Branching on symmetry in a 2-RDM bound: 8 electrons in 6 orbitals of [NC···H···NH₂]⁻ with H1 1.18 Å from C and 1.41 Å from N4

The reacting complex [NC···H···NH₂]⁻, with H1 1.18 Å from C and 1.41 Å from N4, in a straight line. Bond lengths in Å: C–N3 1.14. We keep 8 electrons in 6 localized RHF/cc-pVDZ orbitals, and freeze the other 16. Filled in the mean field: 1 = σ(H1–N4), 2 = σ(H1–C), 3 = sp(N4), 4 = π(C–N3). Empty: 5 = π*(C–N3), 6 = σ*(C–H1–N4).

H = Σ h_pq E_pq + ½ Σ (pq|rs)(E_pq E_rs − δ_qr E_ps), where E_pq = a_p†a_q + b_p†b_q, and a and b annihilate up and down electrons. Our bounds are for this finite model, defined by these rounded integrals, with h_pq = h_qp, (pq|rs) = (qp|rs) = (rs|pq) and all others zero. Repulsion integrals under 3 were replaced by their mean field. All energies are in millihartree.
h11 = −3090, h22 = −3027, h33 = −2707, h44 = −2232, h55 = −1991, h66 = −2291, h12 = −148, h13 = −176, h16 = −51, h23 = 16, h26 = 60, h36 = −65, h45 = −284
(11|11) = 704, (11|22) = 340, (11|33) = 533, (11|44) = 195, (11|55) = 217, (11|66) = 511, (22|22) = 684, (22|33) = 239, (22|44) = 382, (22|55) = 455, (22|66) = 582, (33|33) = 697, (33|44) = 155, (33|55) = 169, (33|66) = 363, (44|44) = 530, (44|55) = 522, (44|66) = 306, (55|55) = 555, (55|66) = 361, (66|66) = 663
(12|12) = 13, (13|13) = 43, (16|16) = 99, (24|24) = 21, (25|25) = 49, (26|26) = 117, (36|36) = 13, (45|45) = 146, (46|46) = 6, (56|56) = 16
(11|12) = 17, (11|13) = 24, (11|16) = 92, (11|26) = −84, (11|36) = 17, (11|45) = 40, (22|12) = 9, (22|13) = 4, (22|16) = −97, (22|23) = −11, (22|26) = 54, (22|36) = 14, (22|45) = 116, (33|13) = 33, (33|16) = 110, (33|23) = 6, (33|26) = −50, (33|45) = 25, (44|12) = −14, (44|16) = −41, (44|23) = −3, (44|26) = 70, (44|36) = 5, (44|45) = −48, (55|12) = −15, (55|13) = 3, (55|16) = −51, (55|23) = −4, (55|26) = 88, (55|36) = 7, (55|45) = −13, (66|12) = 34, (66|13) = 11, (66|16) = −65, (66|23) = −9, (66|26) = −56, (66|36) = 19, (66|45) = 88
(12|16) = −19, (12|26) = −32, (12|36) = 3, (13|16) = 7, (13|36) = 19, (14|24) = −3, (14|25) = −4, (14|56) = −3, (15|24) = −4, (15|25) = −7, (15|46) = −3, (15|56) = −4, (16|23) = 5, (16|26) = 7, (16|36) = −3, (16|45) = −16, (23|36) = −3, (24|25) = 30, (24|46) = 10, (24|56) = 16, (25|46) = 15, (25|56) = 24, (26|36) = −5, (26|45) = 30, (46|56) = 10

We want a narrow window on the energy E of the lowest singlet. Does symmetry help more than further positivity conditions? The variational 2-RDM (two-electron reduced density matrix) lower bound, or bootstrap, is a semidefinite program. Its unknowns are the one- and two-body moments (expectation values), and it minimizes ⟨H⟩ under conditions that the true state meets. The moments that it finds, the minimizer, need not be those of any state. They can be taken real, and averaged over spin rotations and the changes of orbitals' signs that leave H unchanged. We start with the sum rules ⟨N⟩ = 8, ⟨E_pq N⟩ = 8⟨E_pq⟩ and ⟨S²⟩ = 0, and with ⟨O†O⟩ ≥ 0 for every O that removes two electrons (the P condition), adds two (Q) or moves one (G). Our plan from the start is to branch on a symmetry. In the first step we compare that with some cheap conditions, and then we set a target for the gap. At each later step we try further conditions, going on to larger ones, up to a limit, if none gains much. We shortlist them by their results, and from that list keep the cheapest that meets the target, or else the cheapest that gains at least half as much as the best.

For orbital 1, say, α1 = a1†a1, β1 = b1†b1, α1′ = 1 − α1, n1 = E11, m1 = 2 − n1, S1 is its spin, and z1, s1 and d1 project on zero, single and double occupation. A configuration lists the number of electrons in each orbital. The upper bound comes from a trial state, here the lowest singlet eigenvector, at −12313.177. Its main configurations, with their weights rounded down, are 222200 96.7%, 222020 2.4%, 202202 0.27%, 022202 0.21%, 212111 0.12%, 202220 0.09%. Numbers are computed in floating point unless they are called proved. Proved bounds are rounded outwards. Unproved energies and gains can be off by 1 in their last digit, as we round them so that they add up. Working uses the printed numbers, an expectation value given without working uses the unrounded moments, and a 0 may be a small number rounded.

Step 1. P, Q and G give −12315.299, which leaves a gap of 2.122. We show a few of the moments, rounded, in units of 10⁻⁵. We mostly pick ones that differ a lot from the trial state's, or that a test below depends on.
moment | meaning | trial state | minimizer
z2 | σ(H1–C) empty | 385 | 500
m1m2 | holes in σ(H1–N4) times holes in σ(H1–C) | 18 | 447
m2n5 | holes in σ(H1–C) times electrons in π*(C–N3) | 584 | 1201
n5n6 | electrons in π*(C–N3) times electrons in σ*(C–H1–N4) | 225 | 1072
S2·S4 | spin correlation of σ(H1–C) and π(C–N3) | −88 | −75
E61² | a pair from σ(H1–N4) to σ*(C–H1–N4) | −9273 | −10183
E62² | a pair from σ(H1–C) to σ*(C–H1–N4) | −10672 | −11666
Against the trial state, the minimizer changes the terms of H that move no electrons by +2.89. Among the others, it saves most on moving a pair from σ(H1–C) to σ*(C–H1–N4) (−1.16), then a pair from σ(H1–N4) to σ*(C–H1–N4) (−0.90), then a pair from σ(H1–C) to π*(C–N3) (−0.81).
With K = n5 + n6 electrons excited, ⟨K(K − 1)⟩/⟨K⟩ would be 1 for double excitations alone. It is 1.02 in the trial state and 1.26 in the minimizer, whose excitations come in larger bunches.

To find the numbered tests, we scan thousands of simple inequalities at the minimizer, and pick a few that it breaks, favouring short ones with a large estimated gain.

(1) An odd number of electrons in π(C–N3) leaves a net spin. With Y = m4 − 1 and T = 2 S2 + S4, Y + 2Tz is odd, so its square is at least 1, and averaging over rotations gives 3Y² + 4T² ≥ 3.
⟨Y²⟩ = ⟨1 − m4 + 2 z4⟩ = 100000 − 5223 + 2(2486) = 99749
⟨T²⟩ = ⟨3 s2 + ¾ s4 + 4 S2·S4⟩ = 3(65) + ¾(252) + 4(−75) = 84
⟨3Y² + 4T² − 3⟩ = 3(99749) + 4(84) − 300000 = −417, which is impossible. The trial state gives 328.

Erdahl's T2 condition is ⟨O†O + OO†⟩ ≥ 0 for any sum O of products of a creator followed by two annihilators. The three-body terms cancel. T2′ extends T2 by letting each of its two squares add its own single annihilators, on any of the same orbitals, to O. Braces limit O to some orbitals. Three sets in braces give the orbitals for each of O's three factors. Doublet or quartet limits O to that spin. We can ask that a few orbitals have a positive reduced density matrix, with only the electron numbers and spins that the other orbitals can complete. Its higher moments are new unknowns, shared with any other condition on those orbitals.
A condition's cost is its number of Lagrange multipliers: one for an equation or inequality, and r(r + 1)/2 for each spin block with r rows, which makes 2034 for P, Q and G. Its least eigenvalue is that of its matrix at the current minimizer, in the moments' units, with a row for each distinct product of operators. Its gain is the rise in the bound when we add it and solve again. A density matrix has a row for each allowed state. Higher moments are chosen to make the least eigenvalue as large as possible, even where kept conditions share them.
To search for good orbitals for a type of condition, we estimate the gains of many choices, solve with up to three of the most promising, and list the best. Other candidates may just take the orbitals of a numbered test. In all we solve with 13 conditions, and list 5.
condition | cost | least eigenvalue | gain
(1) for every choice of orbitals | 30 | – | 0.070
T2 on {2,6}†{2}{4,5} | 46 | −87 | 0.247
T2′ on {2,4} | 81 | −18 | 0.061
density matrix of {1,2,4} | 91 | −15 | 0.615
quartet T2 on {2,4,5,6} | 300 | −152 | 0.950

Now consider symmetry. Every term of H changes the number of electrons in {4,5} by an even amount, so an eigenstate can be taken to have a definite parity there, which is that of the number of singly occupied orbitals.
{4,5} is even in the trial state, which requires −s4 + s5 = 0. The minimizer has ⟨−s4 + s5⟩ = −252 + 246 = −6, which shows that it mixes in the other parity.

We can add the density matrix of such a set with both parities, or branch: solve once with only its even states and once with only its odd ones, and take the lower of the two bounds.
orbitals | both parities | even | odd | gain
{4,5} | −12315.299 | −12314.961 | −11925.474 | 0.338
As planned, we branch on {4,5}, which gains less than the best of the conditions above, even though we put a low cap on their cost. Adding all of T1 instead, as defined below, would gain 1.735 at a cost of 2695. The odd branch is already above the trial state, so only the even one needs more work, and its gap is 1.784. We set a target of 0.4. From now on, a density matrix keeps only the states that can occur in that branch.

Step 2.
moment | meaning | trial state | minimizer
d6 | σ*(C–H1–N4) doubly occupied | 513 | 616
z2 | σ(H1–C) empty | 385 | 475
m1m2 | holes in σ(H1–N4) times holes in σ(H1–C) | 18 | 410
n5n6 | electrons in π*(C–N3) times electrons in σ*(C–H1–N4) | 225 | 993
E62² | a pair from σ(H1–C) to σ*(C–H1–N4) | −10672 | −11524
⟨K(K − 1)⟩/⟨K⟩ is 1.25, against 1.02 in the trial state.

(2) The spin of π(C–N3) can couple to σ*(C–H1–N4) only while that holds one electron, and S4·S6 is −¾ in a singlet and ¼ in a triplet. So S4·S6 ≤ ¼ s6.
⟨¼ s6 − S4·S6⟩ = ¼(78) − 68 = −48.5, which is impossible. The trial state gives 14.3. Mixing in 48.5/62.8 ≈ 77% of the trial state would repair it, so alone it can close at most that much of the gap.

(3) This tests the amplitude for moving two electrons from σ(H1–C) and π*(C–N3) to π(C–N3) and σ*(C–H1–N4) with the T2 operators u = b2†a2b5, v = b4†a2b6 and w = b2†a4b6, writing (u,v) for ⟨u†v + vu†⟩.
(u,u) = ⟨α2β2′β5 + α2′β2β5′⟩ = ⟨½ m2 − z2 − ⅔ S2·S5⟩ = ½(990) − 475 − ⅔(32) ≈ −1.3, which is already impossible
(v,v) = ⟨α2β4′β6 + α2′β4β6′⟩ = ⟨½ m2 − ¼ m2m4 − ¼ m2n6 + ¼ m4n6 + ⅓ S2·S4 − ⅓ S2·S6 − ⅓ S4·S6⟩ = ½(990) − ¼(450) − ¼(1717) + ¼(584) + ⅓(−49) − ⅓(−26) − ⅓(68) ≈ 69
(w,w) = ⟨β2′α4β6 + β2α4′β6′⟩ = ⟨½ m4 − ¼ m2m4 + ¼ m2n6 − ¼ m4n6 + ⅓ S2·S4 − ⅓ S2·S6 − ⅓ S4·S6⟩ = ½(5207) − ¼(450) + ¼(1717) − ¼(584) + ⅓(−49) − ⅓(−26) − ⅓(68) ≈ 2744
(u,v) = ⟨−b2†b6†b5b4⟩ = ⟨−⅙ E24E65 + ⅙ E64E25⟩ = −⅙(−182) + ⅙(−31) ≈ 25.2
(u,w) = ⟨a4†b6†b5a2⟩ = ⟨⅓ E42E65 + ⅙ E62E45⟩ = ⅓(−1667) + ⅙(1266) ≈ −345
(v,w) = ⟨−a4†b4†b2a2⟩ = ⟨−½ E42²⟩ = −½(1046) = −523
For O = 5u + 3v + w, (O,O) = 25(−1.3) + 9(69) + 2744 + 30(25.2) + 10(−345) + 6(−523) = −2499.5, which is impossible. The trial state gives 784.

(4) The spin of σ(H1–C) can't pair fully with π(C–N3) and σ*(C–H1–N4) at once. They have spin j ≤ 1, and its product with a spin ½ is at least −(j + 1)/2. So S2·(S4 + S6) ≥ −s2.
⟨s2 + S2·S4 + S2·S6⟩ = 41 + (−49) + (−26) = −34, which is impossible. The trial state gives 29.9. So alone it can close at most 34/63.9 ≈ 53% of the gap.

We solve with 16 conditions, and list 9.
condition | cost | least eigenvalue | gain
(2) alone | 1 | – | 0.058
(4) alone | 1 | – | 0.063
(3) with any coefficients | 6 | −75 | 0.312
(2) for every choice of orbitals | 30 | – | 0.076
quartet T2 on {2,4}†{2,5,6}{4,5,6} | 78 | −83 | 0.409
T2′ on {2,4} | 81 | −12 | 0.055
doublet T2 on {2,6}†{2,6}{4,5} | 136 | −155 | 0.805
T2 on {2,4}†{2,4}{5,6} | 172 | −113 | 0.481
quartet T2 on {2,4,5,6} | 300 | −131 | 1.002
We keep doublet T2 on {2,6}†{2,6}{4,5}, and the gap falls to 0.979.

Step 3.
moment | meaning | trial state | minimizer
z2 | σ(H1–C) empty | 385 | 412
m1m2 | holes in σ(H1–N4) times holes in σ(H1–C) | 18 | 478
m1n5 | holes in σ(H1–N4) times electrons in π*(C–N3) | 91 | 655
n5n6 | electrons in π*(C–N3) times electrons in σ*(C–H1–N4) | 225 | 1002
E61E54 | electrons from σ(H1–N4) to σ*(C–H1–N4) and from π(C–N3) to π*(C–N3) | 3388 | 5307
⟨K(K − 1)⟩/⟨K⟩ is 1.23, against 1.02 in the trial state.

(5) W = 5 S2·S4 − 3 S2·S5 vanishes unless σ(H1–C) has an unpaired electron. If only orbital 4 has one too, W ≥ −15/4, and if only 5 has, W ≥ −¾. If both have, W is ½ in the quartet and −4 or 3 in the doublets. So W ≥ −4 s2.
⟨4 s2 + 5 S2·S4 − 3 S2·S5⟩ = 4(133) + 5(−108) − 3(14) = −50, which is impossible. The trial state gives 82. So alone it can close at most 50/132 ≈ 38% of the gap.

(6) This tests the amplitude for moving a pair from σ(H1–N4) to σ(H1–C) with the T2 operators u = b1†a2a4, v = b2†a1a4, w = b5†a4a5 and x = b4†a1a2.
(u,u) = ⟨β1′α2α4 + β1α2′α4′⟩ = ⟨½ m1 − ¼ m1m2 − ¼ m1m4 + ¼ m2m4 + ⅓ S1·S2 + ⅓ S1·S4 + ⅓ S2·S4⟩ = 189
(v,v) = ⟨α1β2′α4 + α1′β2α4′⟩ = ⟨½ m2 − ¼ m1m2 + ¼ m1m4 − ¼ m2m4 + ⅓ S1·S2 + ⅓ S1·S4 + ⅓ S2·S4⟩ = 282
(w,w) = ⟨α4α5β5′ + α4′α5′β5⟩ = ⟨½ n5 − d5 + ⅔ S4·S5⟩ = 78
(x,x) = ⟨α1α2β4′ + α1′α2′β4⟩ = ⟨½ m4 + ¼ m1m2 − ¼ m1m4 − ¼ m2m4 + ⅓ S1·S2 + ⅓ S1·S4 + ⅓ S2·S4⟩ = 2544
(u,v) = ⟨−a2†b2†b1a1⟩ = ⟨−½ E21²⟩ = −231
(u,w) = ⟨a2†b5†b1a5⟩ = ⟨⅙ E21n5 + ⅓ E51E25⟩ = 18
(u,x) = ⟨a4†b4†b1a1⟩ = ⟨½ E41²⟩ = −105
(v,w) = ⟨a5†b2†b5a1⟩ = ⟨⅙ E21n5 + ⅓ E51E25⟩ = 18
(v,x) = ⟨−a4†b4†b2a2⟩ = ⟨−½ E42²⟩ = −578
(w,x) = 0
For O = 5u + 5v − 2w + x, (O,O) = 25(189) + 25(282) + 4(78) + 2544 + 50(−231) − 20(18) + 10(−105) − 20(18) + 10(−578) − 4(0) = −4469, which is impossible. The trial state gives 415.

T1 is like T2, but for products of three annihilators.
We solve with 17 conditions, and list 9.
condition | cost | least eigenvalue | gain
(5) alone | 1 | – | 0.009
(6) alone | 1 | – | 0.200
(6) with any coefficients | 10 | −89 | 0.293
quartet T2 on {1,2,4} | 45 | −99 | 0.317
T2′ on {1,2} | 81 | −29 | 0.026
(5) for every choice of orbitals | 120 | – | 0.009
T1 on {1,2,5,6} | 220 | −137 | 0.320
density matrices of {1,2,4}, {1,2,5} and {1,2,6} | 251 | −18 | 0.519
doublet T2 on {1,2,4}†{1,2}{1,2,4} | 300 | −112 | 0.268
We keep (6) with any coefficients, and the gap falls to 0.686.

Step 4.
moment | meaning | trial state | minimizer
z2 | σ(H1–C) empty | 385 | 413
m1n5 | holes in σ(H1–N4) times electrons in π*(C–N3) | 91 | 409
n5n6 | electrons in π*(C–N3) times electrons in σ*(C–H1–N4) | 225 | 718
E41E42 | electrons from σ(H1–N4) to π(C–N3) and from σ(H1–C) to π(C–N3) | −274 | −484
E61E54 | electrons from σ(H1–N4) to σ*(C–H1–N4) and from π(C–N3) to π*(C–N3) | 3388 | 4835
Against the trial state, the minimizer changes the terms of H that move no electrons by +1.46. Among the others, it saves most on moving two electrons from σ(H1–N4) and π(C–N3) to π*(C–N3) and σ*(C–H1–N4) (−0.48), then an electron from σ(H1–C) to σ*(C–H1–N4) (−0.34), then a pair from σ(H1–C) to σ*(C–H1–N4) (−0.30).

(7) This tests the amplitude for moving two electrons from σ(H1–N4) and σ(H1–C) to π(C–N3) with the T2 operators u = b2†a2a4, v = b5†a4a5 and w = b4†a1a2.
(u,u) = ⟨α2β2′α4 + α2′β2α4′⟩ = ⟨½ m2 − z2 + ⅔ S2·S4⟩ = ½(970) − 413 + ⅔(−95) ≈ 8.7
(v,v) = ⟨α4α5β5′ + α4′α5′β5⟩ = ⟨½ n5 − d5 + ⅔ S4·S5⟩ = ½(5472) − 2636 + ⅔(−76) ≈ 49
(w,w) = ⟨α1α2β4′ + α1′α2′β4⟩ = ⟨½ m4 + ¼ m1m2 − ¼ m1m4 − ¼ m2m4 + ⅓ S1·S2 + ⅓ S1·S4 + ⅓ S2·S4⟩ = ½(5161) + ¼(192) − ¼(195) − ¼(341) + ⅓(−3) + ⅓(−14) + ⅓(−95) ≈ 2457
(u,v) = ⟨a2†b5†b2a5⟩ = ⟨−⅔ S2·S5⟩ = −⅔(25) ≈ −16.7
(u,w) = ⟨a4†b4†b2a1⟩ = ⟨½ E41E42⟩ = ½(−484) = −242
(v,w) = 0
For O = 15u + 4v + w, (O,O) = 225(8.7) + 16(49) + 2457 + 120(−16.7) + 30(−242) + 8(0) = −4065.5, which is impossible. The trial state gives 714.

We solve with 14 conditions, and list 6.
condition | cost | least eigenvalue | gain
(7) with any coefficients | 6 | −19 | 0.068
T1 on {1,2,6} | 37 | −31 | 0.054
T2′ on {1,2} | 81 | −17 | 0.006
density matrices of {1,2,4}, {1,2,5} and {1,2,6} | 251 | −6.4 | 0.226
doublet T2 on {2,5}†{2,4}{1,5,6} | 300 | −16 | 0.025
quartet T2 on {1,2,4,6} | 300 | −57 | 0.236
We keep the density matrices of {1,2,4}, {1,2,5} and {1,2,6}, and the gap falls to 0.460.

Step 5. The unit is now 10⁻⁴.
moment | meaning | trial state | minimizer
z2 | σ(H1–C) empty | 38 | 40
m4n6 | holes in π(C–N3) times electrons in σ*(C–H1–N4) | 22 | 44
n5n6 | electrons in π*(C–N3) times electrons in σ*(C–H1–N4) | 23 | 48
E41E42 | electrons from σ(H1–N4) to π(C–N3) and from σ(H1–C) to π(C–N3) | −27 | −40
E62E54 | electrons from σ(H1–C) to σ*(C–H1–N4) and from π(C–N3) to π*(C–N3) | −466 | −495

(8) This tests the amplitude for moving two electrons from σ(H1–N4) and σ(H1–C) to π(C–N3) with the T2 operators u = b2†a2a4, v = b5†a4a5, w = b4†a4a5 and x = b4†a1a2.
(u,u) = ⟨α2β2′α4 + α2′β2α4′⟩ = ⟨½ m2 − z2 + ⅔ S2·S4⟩ = ½(96) − 40 + ⅔(−9) = 2
(v,v) = ⟨α4α5β5′ + α4′α5′β5⟩ = ⟨½ n5 − d5 + ⅔ S4·S5⟩ = ½(540) − 261 + ⅔(−6) = 5
(w,w) = ⟨α4β4′α5 + α4′β4α5′⟩ = ⟨½ m4 − z4 + ⅔ S4·S5⟩ = ½(514) − 248 + ⅔(−6) = 5
(x,x) = ⟨α1α2β4′ + α1′α2′β4⟩ = ⟨½ m4 + ¼ m1m2 − ¼ m1m4 − ¼ m2m4 + ⅓ S1·S2 + ⅓ S1·S4 + ⅓ S2·S4⟩ = ½(514) + ¼(5) − ¼(16) − ¼(28) + ⅓(−3) + ⅓(−1) + ⅓(−9) ≈ 243
(u,v) = ⟨a2†b5†b2a5⟩ = ⟨−⅔ S2·S5⟩ = −⅔(3) = −2
(u,w) = ⟨a5†b2†b4a2⟩ = ⟨−⅙ E54m2 + ⅓ E52E24⟩ = −⅙(7) + ⅓(1) ≈ −0.8
(u,x) = ⟨a4†b4†b2a1⟩ = ⟨½ E41E42⟩ = ½(−40) = −20
(v,w) = ⟨b5†b4α4′ − b5†b4α5⟩ = ⟨−½ E54n5 + ½ E54m4⟩ = −½(−28) + ½(−28) = 0
(v,x) = 0
(w,x) = ⟨a4†a5†a2a1⟩ = ⟨⅙ E41E52 − ⅙ E51E42⟩ = ⅙(−2) − ⅙(−4) ≈ 0.3
For O = 12u + 4v + 2w + x, (O,O) = 144(2) + 16(5) + 4(5) + 243 + 96(−2) + 48(−0.8) + 24(−20) + 16(0) + 8(0) + 4(0.3) ≈ −78, which is impossible. The trial state gives 53. So alone it can close at most 78/131 ≈ 60% of the gap.

We solve with 13 conditions, and list 7.
condition | cost | least eigenvalue | gain
(8) alone | 1 | – | 0.020
(8) with any coefficients | 10 | −0.50 | 0.021
quartet T2 on {4,5,6} | 45 | −0.63 | 0.003
T2′ on {1,2} | 81 | 1.0 | 0.000
density matrices of {1,2,3}, {2,5,6} and {4,5,6} | 204 | −0.47 | 0.170
quartet T2 on {1,2,5,6}†{2,5,6}{4,5,6} | 300 | −3.5 | 0.085
doublet T2 on {4,5}†{4,5}{1,2,6} | 300 | −6.1 | 0.050
We keep the density matrices of {1,2,3}, {2,5,6} and {4,5,6}, and the gap falls to 0.290.

That meets the target. Without branching, the same additions and the density matrix of {4,5} with both parities would leave 0.544. For comparison, the even branch would leave 0.321 with all of T1 at a cost of 2695, or 0.003 with all of T2′ at a cost of 30201.

For the conditions that we kept, the Lagrange multipliers write H as a constant plus terms with nonnegative expectation values (a sum-of-squares certificate, too long to print). Rounding them and the trial state, checking in exact arithmetic and rounding the result outwards proves that the odd branch is at least −11925.474, and that −12313.467 ≤ E ≤ −12313.176.
Evaluating the certificate in the trial state shows where the remaining gap is, rounded so as to add up: 0.004 in P, 0.033 in Q, 0.121 in G, 0.055 in doublet T2 on {2,6}†{2,6}{4,5}, 0.048 in the density matrices of {1,2,4}, {1,2,5} and {1,2,6} and 0.029 in the density matrices of {1,2,3}, {2,5,6} and {4,5,6}. The other conditions have under 0.001 each.